An interlayer exciton in a magnetic field

The carriers' planes are d = 0.5 apart, so v = 1/√(r² + 0.25). In excitonic units the relative motion in the continuum plane has H = −½∇² + V, with V = −v + 0.125r² for equal masses and zero pseudomomentum in a field B = 1. Enclose E, the second level with angular momentum m = 2.

Bounds are rounded outwards (lower ones down, upper ones up), and coefficients so as to lower each tangent and raise the parabola. Gaps and percentages come from the printed numbers.

On radial functions, with measure r dr, H = −½(d²/dr² + (1/r)d/dr) + 2/r² + V. Near 0, v ≈ 2 − 4r², and far out v ≈ 1/r − 0.125/r³. Since V ≥ −1/r, the Coulomb level with one node, n = 7/2, gives E ≥ −1²/(2·3.5²) = −2/49. V is convex in 1/r, so it lies above its tangent at r = 2.5, 2.328 − 4.85/r. Hence E ≥ 2.328 − 4.85²/(2·3.5²) ≥ 1.367. V is concave in r², so it lies below the parabola −0.488 + 0.1428r² that touches at r = 3. Its frequency is ω = √0.2856, so E ≤ −0.488 + 5ω ≤ 2.185.

Some values, each from the unrounded v:
r | r·v | V | tangent | parabola
0.08 | 0.158 | −1.97 | −58.3 | −0.487
0.3 | 0.514 | −1.70 | −13.8 | −0.475
0.7 | 0.814 | −1.10 | −4.60 | −0.418
1 | 0.894 | −0.769 | −2.52 | −0.345
2 | 0.970 | 0.0149 | −0.0970 | 0.0832
3 | 0.986 | 0.796 | 0.711 | 0.797
4 | 0.992 | 1.75 | 1.12 | 1.80
7 | 0.997 | 5.98 | 1.64 | 6.51
10 | 0.999 | 12.4 | 1.84 | 13.8

Temple's E ≥ ⟨H⟩ − variance/(ρ − ⟨H⟩) needs a floor ρ under all but two levels of m = 2. The tangent at r = 2.9, with n = 9/2, gives 3.143 − 7.055²/(2·4.5²) ≥ 1.914, which is below E. Counting nodes in a staircase below V gives ρ = 3.06.

Lehmann's and Ritz's bounds from r² (1 + αr)exp(−αr), with a geometric sequence of α chosen afresh in each row. The moments (uncertified) are Ritz's, and the variance is that of the mixture with the highest Temple bound. Gaps are relative to the last ⟨v⟩.
functions | first α | ratio | ⟨r⟩ | ⟨v⟩ | variance | lower | upper | gap/⟨v⟩ | seconds, given the α
2 | 1.4 | 1.3 | 3.30 | 0.405 | 0.62 | 1.47 | 2.35 | 2.1 | 0.01
3 | 1.7 | 1.3 | 2.88 | 0.440 | 0.22 | 1.91 | 2.16 | 0.58 | 0.01
4 | 2 | 1.2 | 2.86 | 0.432 | 0.090 | 2.022 | 2.108 | 0.20 | 0.01
6 | 1 | 1.3 | 2.79 | 0.438 | 0.056 | 2.043 | 2.091 | 0.11 | 0.01
9 | 1 | 1.2 | 2.83 | 0.430 | 0.016 | 2.0746 | 2.0814 | 0.016 | 0.02
13 | 1 | 1.2 | 2.82 | 0.430 | 6.5e-4 | 2.07965 | 2.08003 | 8.9e-4 | 0.04
18 | 0.7 | 1.2 | 2.82 | 0.429 | 8.2e-5 | 2.079936 | 2.080000 | 1.5e-4 | 0.05

So 2.079936 ≤ E ≤ 2.080000. Half of the variance comes from r < 5.5 with two functions, and from r < 3.7 with 18. Relative to ⟨v⟩, the earlier lower bounds fall short of the best upper one by 494% (Coulomb) and 166% (tangent).

Varying B:
B | tangent | parabola | lower | upper
0.35 | 0.3791 | 0.6839 | 0.61240 | 0.61248
0.7 | 0.9 | 1.483 | 1.39121 | 1.39145
1 | 1.367 | 2.185 | 2.07993 | 2.08000
1.4 | 1.999 | 3.129 | 3.01327 | 3.01386
2.8 | 4.241 | 6.487 | 6.3499 | 6.3511